Blume–Emery–Griffiths model on the hyperoctagon lattice, with J₁, K₁, h and D

The infinite hyperoctagon lattice has sites (1,0,−1), (0,0,0), (−1,1,0), (0,−1,1), repeated with periods (2,2,2), (2,−2,2) and (−2,2,2), with metric R² = x² + y² + z². Each site has a spin S = 0 or ±1, and H = Σ J SᵢSⱼ + Σ K Sᵢ²Sⱼ² + Σ D Sᵢ² − Σ h Sᵢ, counting each pair once, with couplings labelled by symmetry class.

class | R² | example | pairs per site
1 | 2 | (0,0,0) to (−1,1,0) | 3/2

Bound the ground-state energy per site, E₀, for (J₁, K₁, h, D) = (3, 2, 4, 1), (3, 3, 3, 4) and (3, 1, 3, 1).

With spatial averages M = ⟨S⟩, Q = ⟨S²⟩, C = ⟨SᵢSⱼ⟩ and X = ⟨Sᵢ²Sⱼ²⟩, the energy per site is E = (3/2)J₁C₁ + (3/2)K₁X₁ − hM + DQ. An inequality that holds in every state of a small cluster can be averaged over all the cluster's symmetry images. That makes it a linear constraint on these moments in any configuration, periodic or not. Below, a, b, c, … are the values on a cluster's sites, in order, and brackets give the classes of their pairs. Each step adds a constraint that the last optimum violates, and minimizes E again. The steps were picked from a wider search, with the final certificate known.

For (3, 2, 4, 1), E = −4M + Q + (9/2)C₁ + 3X₁. Term by term, E ≥ −17/2 at the moments (M, Q, C₁, X₁) = (1, 0, −1, 0).
On the site a (0,0,0), the integer N = a has ⟨N⟩ = M and ⟨N²⟩ = Q, so N(N−1) ≥ 0 gives L₁ = −M + Q ≥ 0. It was −1 at the last optimum; now linear programming gives E ≥ −15/2 at (1, 1, −1, 0).
On (0,0,0), (−1,1,0) [in class 1], (a+b)(a+b−1) ≥ 0 gives L₂ = −M + Q + C₁ ≥ 0. It was −1; now E ≥ −7/2 at (0, 1, −1, 0).
On the sites of L₂, −a² − b² + a²b² ≥ −1 in all 3² states, so L₃ = 1 − 2Q + X₁ ≥ 0. It was −1; now E ≥ −2 at (−1/2, 1/2, −1, 0).
On the sites of L₂, ab + a²b² ≥ 0 in all 3² states, so L₄ = C₁ + X₁ ≥ 0. It was −1; now E ≥ −3/2 at (1/2, 1/2, 0, 0).
The certificate is E + 3/2 = 4L₂ + (3/2)L₃ + (1/2)L₄ + X₁, in which no term is negative. From above, a search of periodic cells suggests S = +1 where 2x + y ≡ 0, 1 mod 4; otherwise S = 0 (8-site cell). Per cell SᵢSⱼ sums to 0 over 12 pairs, which matches the optimum, so E₀ = −3/2.
Relative to the ordering energy (a uniformly random configuration’s energy minus this one’s), 2 + 3/2 = 7/2, the gap went 200%, 171%, 57%, 14%, 0, and dropping one constraint reopens it to 86% (L₂), 43% (L₃) or 14% (L₄). For general couplings the multipliers are h on L₂, (h − D)/2 on L₃, (3J₁ − 2h)/2 on L₄ and (3K₁ + h + D − 3J₁)/2 on X₁. Varying h alone, the proof holds for 2 ≤ h ≤ 9/2. Below 2 the structure is beaten by S = −1 where 2x + y ≡ 0, 1 mod 4; otherwise S = +1 (8-site cell), with moments (0, 1, −1, 1).

For (3, 3, 3, 4), E = −3M + 4Q + (9/2)C₁ + (9/2)X₁. With L₁ to L₄, E ≥ 0 at (0, 0, 0, 0).
The certificate is E = 3L₂ + (3/2)L₄ + Q + 3X₁. Take S = 0 everywhere. Per cell SᵢSⱼ sums to 0 over 6 pairs, which matches the optimum, so E₀ = 0.
Relative to the ordering energy, 14/3, dropping one constraint reopens the gap to 32% (L₄). Dropping just L₂ costs nothing. As M = −L₂ + L₄ + Q − X₁, any configuration within ε of E₀ has −(1/3)ε ≤ M ≤ ε.

For (3, 1, 3, 1), E = −3M + Q + (9/2)C₁ + (3/2)X₁. With L₁ to L₄, E ≥ −2 at (0, 1, −1, 1).
The certificate is E + 2 = 3L₂ + L₃ + (1/2)L₄ + (1 + C₁). Take S = −1 where 2x + y ≡ 0, 1 mod 4; otherwise S = +1 (8-site cell). Per cell SᵢSⱼ sums to −12 over 12 pairs, which matches the optimum, so E₀ = −2.
Relative to the ordering energy, 4/3 + 2 = 10/3, dropping one constraint reopens the gap to 90% (L₂) or 15% (L₄). Dropping just L₃ costs nothing. For general couplings the multipliers are h on L₂, (h − D)/2 on L₃, (3K₁ − h + D)/2 on L₄ and (3J₁ − 3K₁ − h − D)/2 on (1 + C₁). Varying h alone, the proof holds for 1 ≤ h ≤ 4.

The searches whose results were kept took 0.2 s.